The spinless Salpeter equation for a particle of mass 1 in the Hulthén potential

In the continuum in three dimensions (ħ = c = 1), H = √(p² + 1) + V(r), with V = −0.0045/(e^(0.01r) − 1). Bound the lowest level E for ℓ = 0, 1 and 2. Gaps are relative to the binding energy below 1.

Bounds are rounded outwards (lower ones down, upper ones up). Gaps and other percentages come from the printed numbers.

Two local substitutes for the root give lower bounds. One is Herbst's inequality, which in the sector ℓ is |p| ≥ C/r with C = 2Γ(ℓ/2 + 1)²/Γ(ℓ/2 + ½)². It's applied after √(p² + 1) ≥ s|p| + √(1 − s²) for any s in [0, 1]. The other uses that the square root is operator monotone: for any φ(r), 1 + p² ≥ M = 1 + φ′ + (2ℓ + 2)φ/r − φ², so H ≥ V + √M if M ≥ 0. From above, the root lies below each tangent (1 + p² + μ²)/(2μ), which gives a Schrödinger operator, and Ritz's method can take it exactly in momentum space. All bounds are proved in interval arithmetic. Brackets show the gap to the best bound on the other side.

For ℓ = 0, where the binding energy is about 0.126 (uncertified):
- With C = 2/π and s = 0.71, V + 0.71C/r ≥ 0, with its minimum at r → ∞, and the mass adds about 0.7042, so E ≥ 0.704 (136%).
- φ = 0.284/r + 0.5293 gives M = 0.203344/r² + 0.7579576/r + 0.71984151 and E ≥ 0.848 (21%), tightest at r ≈ 0.47 and ∞.
- φ = 0.28206/r + 0.5314 − 0.0037r/(10 + r) gives M = 0.2025021564/r² + 0.763026632/r + 0.71761404 − 0.009012756/(10 + r) + 0.00393236r/(10 + r) + 0.0037r/(10 + r)² − 0.00001369r²/(10 + r)² and E ≥ 0.849 (21%), tightest at r ≈ 1.2 and ∞.
- φ = 0.282056/r + 0.53108 − 0.0036r/(10 + r) + 0.000352r e^(−0.1r) gives E ≥ 0.849 (21%), tightest at r ≈ 0.26 and 2.1.
- The best φ solves a Klein–Gordon problem: a validated node count shows 1 + p² ≥ max(0.849 − V, 0)², so E ≥ 0.849 (21%).
- The nonrelativistic tangent μ = 1 adds 1 to the level of p²/2 + V, at most −0.0990, so E ≤ 0.901 (41%).
- The tangent μ = 1.12 adds about 1.0064 to the level of p²/2.24 + V, at most −0.1111, so E ≤ 0.896 (37%).
- The radial function e^(−0.62r) has ⟨V⟩ ≈ −0.2768 and ⟨p²⟩ = 0.3844, so Jensen's inequality would put its kinetic term below 1.1767. Its momentum density, ∝ p²/(p² + 0.3844)⁴, gives about 1.1594, so E ≤ 0.883 (27%).
- Polynomials of 4, 6 and 8 terms times e^(−1.2r) give E ≤ 0.87835, 0.87563 and 0.87501 (1.4 s).
So 0.849 ≤ E ≤ 0.87501, a gap of 21%. The last Ritz step gained 2.4% of that.

For ℓ = 1, where the binding energy is about 0.0239 (uncertified):
- With C = π/2 and s = 0.29, V + 0.29C/r ≥ 0, with its minimum at r → ∞, and the mass adds about 0.95703, so E ≥ 0.9570 (80%).
- φ = 1.5/r gives M = 2.25/r² + 1 and E ≥ 0.9561 (84%), tightest at r ≈ 4.8.
- φ = 0.145/r + 0.219r/√(1 + r²) gives M = 0.413975/r² + 1 + 1.03149/√(1 + r²) − 0.047961r²/(1 + r²) − 0.219r²/(1 + r²)^(3/2) and E ≥ 0.97570 (1.8%), tightest at r ≈ 6.8 and ∞.
- φ = 0.15/r + 0.209r/√(1 + r²) + 0.00185r e^(−0.05r) gives M = 0.4275/r² + 1 + 0.008695e^(−0.05r) − 0.0000925r e^(−0.05r) − 0.0000034225r²e^(−0.1r) + 0.9823/√(1 + r²) − 0.0007733r²e^(−0.05r)/√(1 + r²) − 0.043681r²/(1 + r²) − 0.209r²/(1 + r²)^(3/2) and E ≥ 0.976038 (0.40%), tightest at r ≈ 5.9 and 17.
- The best φ gives E ≥ 0.976112 (0.093%).
- The nonrelativistic tangent μ = 1 adds 1 to the level of p²/2 + V, at most −0.0231041, so E ≤ 0.976896 (3.3%).
- The tangent μ = 1.026 adds about 1.0003294 to the level of p²/2.052 + V, at most −0.0237612, so E ≤ 0.976569 (1.9%).
- The radial function r e^(−0.24r) has ⟨V⟩ ≈ −0.0517891 and ⟨p²⟩ = 0.0576, so Jensen's inequality would put its kinetic term below 1.0283969. Its momentum density, ∝ p⁴/(p² + 0.0576)⁶, gives about 1.0279615, so E ≤ 0.976173 (0.26%).
- Polynomials of 4, 6 and 8 terms times r e^(−0.4r) give E ≤ 0.9762080, 0.9761368 and 0.9761342 (1.4 s).
So 0.976112 ≤ E ≤ 0.9761342, a gap of 0.093%. The last Ritz step gained 12% of that.

For ℓ = 2, where the binding energy is about 0.00920 (uncertified):
- With C = 8/π and s = 0.18, V + 0.18C/r ≥ 0, with its minimum at r → ∞, and the mass adds about 0.983667, so E ≥ 0.98366 (78%).
- φ = 2.5/r gives M = 6.25/r² + 1 and E ≥ 0.98586 (54%), tightest at r ≈ 14.
- φ = 0.35/r + 0.137r/√(25 + r²) gives M = 1.6275/r² + 1 + 0.8631/√(25 + r²) − 0.018769r²/(25 + r²) − 0.137r²/(25 + r²)^(3/2) and E ≥ 0.99057 (2.5%), tightest at r ≈ 16 and ∞.
- φ = 0.329/r + 0.1287r/√(25 + r²) + 0.000794r e^(−0.02r) gives M = 1.536759/r² + 1 + 0.005035548e^(−0.02r) − 0.00001588r e^(−0.02r) − 0.000000630436r²e^(−0.04r) + 0.8162154/√(25 + r²) − 0.0002043756r²e^(−0.02r)/√(25 + r²) − 0.01656369r²/(25 + r²) − 0.1287r²/(25 + r²)^(3/2) and E ≥ 0.9907898 (0.095%), tightest at r ≈ 16 and 36.
- The best φ gives E ≥ 0.99079804 (0.0059%).
- The nonrelativistic tangent μ = 1 adds 1 to the level of p²/2 + V, at most −0.009087578, so E ≤ 0.99091243 (1.2%).
- The tangent μ = 1.011 adds about 1.000059842 to the level of p²/2.022 + V, at most −0.009210373, so E ≤ 0.99084947 (0.56%).
- The radial function r² e^(−0.15r) has ⟨V⟩ ≈ −0.020337384 and ⟨p²⟩ = 0.0225, so Jensen's inequality would put its kinetic term below 1.011187421. Its momentum density, ∝ p⁶/(p² + 0.0225)⁸, gives about 1.011140291, so E ≤ 0.99080291 (0.053%).
- Polynomials of 4, 6 and 8 terms times r² e^(−0.25r) give E ≤ 0.99083103, 0.99079937 and 0.99079858 (1.6 s).
So 0.99079804 ≤ E ≤ 0.99079858, a gap of 0.0059%.

The step from ℓ = 0 to ℓ = 1 is therefore between 0.101 and 0.128.